Bounds on the magnetization curve of the spin-1/2 Heisenberg antiferromagnet on the Cairo pentagonal lattice with the diagonals of its pentagons, J = (1, 3/4, 1, 1/3, 1/4)

Spins 1/2 sit on the infinite Cairo pentagonal lattice with the diagonals of its pentagons. Its 2D cell has six sites (A1, A2, B1 to B4), and B3(0,1) is B3 shifted by (0,1) cells. Each cell's 30 bonds form five symmetry classes:
class 1, J₁ = 1: A1–B1, A1–B2, A1–B3(0,1), A1–B4(1,0), A2–B1(−1,0), A2–B2, A2–B3, A2–B4(0,−1) (making a connected net)
class 2, J₂ = 3/4: B1–B3, B2–B4 (making dimers)
class 3, J₃ = 1: A1–A2, A1–A2(1,0), A1–A2(0,1), A1–A2(1,1) (diagonals, making a connected net)
class 4, J₄ = 1/3: B1–B2, B1–B2(1,0), B1–B4(1,0), B1–B4(1,−1), B2–B3, B2–B3(0,1), B3–B4(0,−1), B3–B4(1,−1) (diagonals, making a connected net)
class 5, J₅ = 1/4: A1–B1(0,1), A1–B2(1,0), A1–B3, A1–B4, A2–B1, A2–B2(0,−1), A2–B3(−1,0), A2–B4 (diagonals, making a connected net)
H = Σ J Sᵢ·Sⱼ − h Σ Sᶻᵢ counts each bond once, with ħ = 1. Bound the ground-state energy per site e at every h ≥ 0, and the field h* at which all spins become polarized.

Decimal bounds and ranges are rounded outwards (lower ends down, upper ends up), the cone's coefficient of sin²θ up and its highest h down. Gaps and the trial energy's size come from the rounded bounds.

Let c₁, c₂, c₃, c₄, c₅ be the mean of ⟨S·S⟩ over each class, and m that of ⟨Sᶻ⟩, which by site letter is m = (1/3)m(A) + (2/3)m(B). Then e = (4/3)c₁ + (1/4)c₂ + (2/3)c₃ + (4/9)c₄ + (1/3)c₅ − hm. A piece with total spin T has Tᶻ ≤ T, so any rising line under its levels, plotted against T, is an operator inequality in Tᶻ. Averaged over the piece's symmetry copies, it holds for these means in any state. S₁, S₂, … are a piece's spins as listed, and a sum of spins shares its letter with its quantum number.

The bond A1–B1 has levels −3/4, 1/4 at T = 0, 1, so c₁ ≥ max[−3/4, m(A) + m(B) − 3/4].
The bond B1–B3 likewise gives c₂ ≥ max[−3/4, 2m(B) − 3/4].
The bond A1–A2 likewise gives c₃ ≥ max[−3/4, 2m(A) − 3/4].
The bond B1–B2 likewise gives c₄ ≥ max[−3/4, 2m(B) − 3/4].
The bond A1–B1(0,1) likewise gives c₅ ≥ max[−3/4, m(A) + m(B) − 3/4].
(a) On the 5-site simplex {A1, A2, B1, B2, B3}, T = S₁+…+S₅ gives (the sum of all pairs' products among S₁, S₂, S₃, S₄, S₅) = (1/2)T(T+1) − 15/8. Its lowest level for each T is −3/2, 0, 5/2 at T = 1/2, 3/2, 5/2, and Tᶻ averages to 2m(A) + 3m(B). So
  4c₁ + c₂ + c₃ + 2c₄ + 2c₅ ≥ max[−3/2, 3m(A) + (9/2)m(B) − 9/4, 5m(A) + (15/2)m(B) − 15/4].
(b) On the triangle {A1, A2, B2}, T = S₁+S₂+S₃ gives S₁·S₂ + S₁·S₃ + S₂·S₃ = (1/2)T(T+1) − 9/8. Its lowest level for each T is −3/4, 3/4 at T = 1/2, 3/2, and Tᶻ averages to 2m(A) + m(B). So
  2c₁ + c₃ ≥ max[−3/4, 3m(A) + (3/2)m(B) − 3/2].
(c) On the four-arm star {A1, A2, A2(1,0), A2(0,1), A2(1,1)}, K = S₂+S₃+S₄+S₅ and T = S₁+K give S₁·K = (1/2)T(T+1) − (1/2)K(K+1) − 3/8. Its lowest level for each T is −1, −3/2, 1 at T = 1/2, 3/2, 5/2, and Tᶻ averages to 5m(A). So
  4c₃ ≥ max[−3/2, (25/2)m(A) − 21/4].

Minimizing e under these, with c₁ ≤ 1/4, c₂ ≤ 1/4, c₃ ≤ 1/4, c₄ ≤ 1/4, c₅ ≤ 1/4, |m(A)| ≤ 1/2 and |m(B)| ≤ 1/2, gives a broken line:
h | optimal c₁, c₂, c₃, c₄, c₅ | optimal m(A), m(B) | e ≥
0 to 1/12 | −3/16, −3/4, −3/8, −1/16, 1/4 | 3/16, 0 | −91/144 − (1/16)h
1/12 to 1/3 | −3/16, −2/3, −3/8, −5/48, 1/4 | 3/16, 1/24 | −17/27 − (13/144)h
1/3 to 5/3 | −3/16, −7/24, −3/8, −7/24, 1/4 | −3/32, 11/48 | −535/864 − (35/288)h
5/3 to 16/9 | −3/16, 1/6, −3/8, 1/6, 1/4 | 1/48, 11/24 | −65/216 − (5/16)h
16/9 to 11/2 | −3/16, 1/4, −3/8, 1/4, 3/16 | 0, 1/2 | −19/72 − (1/3)h
11/2 to 13/2 | 3/32, 1/4, −3/8, 1/4, 3/32 | 3/16, 1/2 | 23/288 − (19/48)h
above 13/2 | 1/4, 1/4, 1/4, 1/4, 1/4 | 1/2, 1/2 | 109/144 − (1/2)h
As e is concave in h, and its slope is at least −1/2, only the corners need proof, each by a positive combination of the inequalities. For example:
  h = 0: e = (1/36)c₂ + (1/9)(−c₅) + (2/9)(4c₁ + c₂ + c₃ + 2c₄ + 2c₅) + (2/9)(2c₁ + c₃) + (2/9)c₃ ≥ −1/48 − 1/36 − 1/3 − 1/6 − 1/12 = −91/144
  h = 5/3: e = (7/108)(c₂ − 2m(B)) + (2/27)(c₄ − 2m(B)) + (1/27)(−c₅) + (5/54)(8c₁ + 2c₂ + 2c₃ + 4c₄ + 4c₅ − 6m(A) − 9m(B)) + (8/27)(2c₁ + c₃) + (5/27)c₃ ≥ −7/144 − 1/18 − 1/108 − 5/12 − 2/9 − 5/72 = −355/432
  h = 13/2: e = (79/36)(−m(B)) + (1/12)(c₂ − 2m(B)) + (1/6)(c₃ − 2m(A)) + (1/9)(c₄ − 2m(B)) + (1/12)(8c₁ + 2c₂ + 2c₃ + 4c₄ + 4c₅ − 10m(A) − 15m(B)) + (1/6)(4c₁ + 2c₃ − 6m(A) − 3m(B)) ≥ −79/72 − 1/16 − 1/8 − 1/12 − 5/8 − 1/2 = −359/144

Trial states give upper bounds. In the cone state the spins have azimuth 0° at A1, 145° at A2, 80° at B1, 225° at B2, 280° at B3, 65° at B4, advancing by 70° and 0° per cell along the axes, and one polar angle θ. So e ≤ −0.2729 sin²θ + (109/144) cos²θ − (1/2)h cos θ, which is least at cos θ ≈ 0.2428 h, up to 1.
State 1 has A1 down and the rest up: c₁ = 0, c₂ = 1/4, c₃ = −1/4, c₄ = 1/4, c₅ = 0 and m = 1/3, so e ≤ 1/144 − (1/3)h.
State 2 has all spins up: c₁ = 1/4, c₂ = 1/4, c₃ = 1/4, c₄ = 1/4, c₅ = 1/4 and m = 1/2, so e ≤ 109/144 − (1/2)h.

The pieces are added one at a time below. Gaps are relative to 0.272, the size of the trial energy at h = 0. The last column is what the inequalities allow once e is at most the trial energy, before that is rounded.
h | e ≥ from bonds | with (a) | with (b) | with (c) | e ≤ | gap | m over its saturated value
0 | −2.271 | −0.910 | −0.716 | −0.632 | −0.272 (cone) | 132% | ≤ 0.66
1 | −2.271 | −1.077 | −0.818 | −0.741 | −0.333 (cone) | 150% | ≤ 0.79
2 | −2.271 | −1.244 | −0.994 | −0.931 | −0.659 (state 1) | 100% | 0.02 to 0.82
3 | −2.271 | −1.410 | −1.327 | −1.264 | −0.993 (state 1) | 99.6% | 0.25 to 0.86
4 | −2.271 | −1.744 | −1.660 | −1.598 | −1.326 (state 1) | 100% | 0.43 to 0.94
5 | −2.410 | −2.077 | −1.994 | −1.931 | −1.743 (state 2) | 69% | 0.55 to 1.00
6 | −2.744 | −2.410 | −2.327 | −2.296 | −2.243 (state 2) | 19% | 0.65 to 1.00

Above h = 13/2 the lower bound equals the polarized state's energy, so h* ≤ 13/2 = 6.5. The cone is lower than that state up to h = 4.119. Small tilts εu, with u = −1, 1, 0, 0, 0, 0 on A1, A2, B1, B2, B3, B4, do better. As Σ(uᵢ − uⱼ)² is 8, 0, 16, 0 and 8 by class, they change a cell's energy by ε²/2 times hΣSᵢuᵢ² − ΣJSᵢSⱼ(uᵢ − uⱼ)² = h − 13/2, which is negative for h < 13/2. So h* = 13/2 exactly.